The vorticity at which a superconducting ring nucleates in a non-uniform field

The linearized Ginzburg–Landau operator H = (−i∇ − A)² − 16r² acts on the continuum ring 1/3 < r < 1, with ∂ψ/∂r = 0 at r = 1/3 and ∂ψ/∂r = −2ψ at r = 1. The field is B = 10 − 16r², in the hole too, so A_φ = 5r − 4r³. Which angular factor e^(imφ) has the lowest level E, and what is E?

Bounds are rounded outwards (lower ones down, upper ones up). Gaps come from the printed numbers.

The enclosed flux is Φ = 5r² − 4r⁴ quanta, and sector m has the potential (m − Φ)²/r² − 16r². Since 41/81 ≤ Φ ≤ 1.5625, any m < 0 or m > 2 has a higher potential everywhere than the nearer of those two, and can't be lowest. Put r = 1/3 + (2/3)x and call the radial function f(x). For f > 0 obeying the boundary conditions, a sector's lowest level lies within the range of Hf/f (Barta). When its numerator and denominator are expanded in x^j(1 − x)^(n − j), with n the larger degree, Hf/f is a weighted mean of the ratios of their coefficients. Numerical solutions suggest separating the sectors at −3.7.

m = 1: Hf = [−(6561 + 26244x + 26244x²)f″ − (13122 + 26244x)f′ + (1216 − 88832x − 63680x² − 25472x³ − 185792x⁴ − 161792x⁵ + 22528x⁶ + 65536x⁷ + 16384x⁸)f]/(2916 + 11664x + 11664x²), with f′(1) = −(4/3)f(1) and f′(0) = 0.
  f = 7 + 7x² − 12x³ + 6x⁴ − 2x⁵, f′ = 14x − 36x² + 24x³ − 10x⁴,
  Hf/f = (−41671 − 350278x + 358744x² + 38788x³ − 1005734x⁴ + 115044x⁵ − 520800x⁶ + 765120x⁷ + 575040x⁸ − 205376x⁹ − 106496x¹⁰ + 75776x¹¹ − 16384x¹² − 16384x¹³)/(10206 + 40824x + 51030x² + 23328x³ − 20412x⁴ − 37908x⁵ + 23328x⁶ − 11664x⁷).
The ratios are −41671/10206 ≈ −4.08, −892001/173502 ≈ −5.14, −7094930/1336986 ≈ −5.31, −31051282/6197958 ≈ −5.01, −87742859/19298088 ≈ −4.55, −175016529/42591096 ≈ −4.11, −261694404/68470596 ≈ −3.82, −305420004/81085212 ≈ −3.77, −281587509/70647390 ≈ −3.99, −199402155/44659998 ≈ −4.46, −101274138/19865250 ≈ −5.10, −33063066/5865534 ≈ −5.64, −5727753/1023516 ≈ −5.60, −334611/78732 ≈ −4.25, all below −3.7.

m = 0: Hf = [−(6561 + 13122x)f″ − 13122f′ + (1540 + 3992x − 17232x² − 73952x³ − 79360x⁴ − 3072x⁵ + 28672x⁶ + 8192x⁷)f]/(2916 + 5832x).
  f = 7 + 5x² − 6x³, f′ = 10x − 18x²,
  Hf/f = (−27415 + 850x + 297832x² − 253472x³ − 332816x⁴ − 143936x⁵ + 123808x⁶ + 259072x⁷ + 80896x⁸ − 65536x⁹ − 24576x¹⁰)/(10206 + 20412x + 7290x² + 5832x³ − 17496x⁴).
The ratios are −27415/10206 ≈ −2.69, −273300/122472 ≈ −2.23, −928193/650268 ≈ −1.43, −1130016/2023704 ≈ −0.56, 546426/4085316 ≈ 0.13, 2413368/5569560 ≈ 0.43, 738558/5167152 ≈ 0.14, −2752704/3201768 ≈ −0.86, −3017331/1258254 ≈ −2.40, −1006020/279936 ≈ −3.59, −85293/26244 ≈ −3.25, all above −3.7.

m = 2: Hf = [−(6561 + 26244x + 26244x²)f″ − (13122 + 26244x)f′ + (53380 − 184736x − 118112x² + 57472x³ − 144320x⁴ − 161792x⁵ + 22528x⁶ + 65536x⁷ + 16384x⁸)f]/(2916 + 11664x + 11664x²).
  f = 5 + 24x² − 64x³ + 117x⁴ − 175x⁵ + 182x⁶ − 123x⁷ + 48x⁸ − 8x⁹, f′ = 48x − 192x² + 468x³ − 875x⁴ + 1092x⁵ − 861x⁶ + 384x⁷ − 72x⁸,
  Hf/f = (−24014 − 146912x + 778306x² − 6235126x³ + 16448099x⁴ − 15867957x⁵ − 10758251x⁶ + 39628144x⁷ − 38368808x⁸ + 19578416x⁹ − 5189248x¹⁰ − 2657248x¹¹ + 3530752x¹² − 161024x¹³ − 1351680x¹⁴ + 475136x¹⁵ + 131072x¹⁶ − 65536x¹⁷)/(7290 + 29160x + 64152x² + 46656x³ − 62694x⁴ + 53946x⁵ − 72900x⁶ − 138510x⁷ + 414072x⁸ − 449064x⁹ + 233280x¹⁰ − 46656x¹¹).
The ratios are −24014/7290 ≈ −3.29, −555150/153090 ≈ −3.63, −4838190/1522152 ≈ −3.18, −28519496/9465336 ≈ −3.01, −128545575/41006250 ≈ −3.13, −431288378/130855500 ≈ −3.30, −1064329067/317826504 ≈ −3.35, −1969445241/599329854 ≈ −3.29, −2816105270/887357754 ≈ −3.17, −3193743141/1036467414 ≈ −3.08, −2905419492/954319320 ≈ −3.04, −2101552722/688213908 ≈ −3.05, −1177983243/383633334 ≈ −3.07, −494037468/161628048 ≈ −3.06, −148630707/49612824 ≈ −3.00, −30493341/10431990 ≈ −2.92, −3949722/1338444 ≈ −2.95, −255879/78732 ≈ −3.25, all above −3.7.

So the ground state has m = 1. Polynomials fitted to flatten Hf/f about the numerical energies, checked exactly, for it and for m = 2, which lies about 1.54 higher:
degree | E ≥ | E ≤ | m = 2 level ≥ | ≤ | E's gap/splitting | seconds
3 | −5.3 | −3.2 | −7 | 5 | 1.4 | 0.01
4 | −5.4 | −3.7 | −5.9 | 0.1 | 1.1 | 0.02
6 | −4.73 | −4.54 | −3.57 | −2.57 | 0.12 | 0.02
8 | −4.657 | −4.621 | −3.19 | −3.01 | 0.023 | 0.02
11 | −4.6403 | −4.6392 | −3.1063 | −3.0994 | 7.1e-4 | 0.04
15 | −4.6397679 | −4.6397582 | −3.102909 | −3.102828 | 6.3e-6 | 0.06

The candidate sectors' lowest levels are about −1.477 (m = 0), −4.640 (m = 1) and −3.103 (m = 2).

The lowest sector as B is scaled:
factor | m | lower | upper
0.3 | 0 | −4.6593 | −4.6592
0.55 | 1 | −4.5530 | −4.5529
0.85 | 1 | −4.7660 | −4.7659
1 | 1 | −4.6398 | −4.6397
1.1 | 1 | −4.4693 | −4.4692
So E is lower at factor 0.85 than at 0.55, although the field is stronger.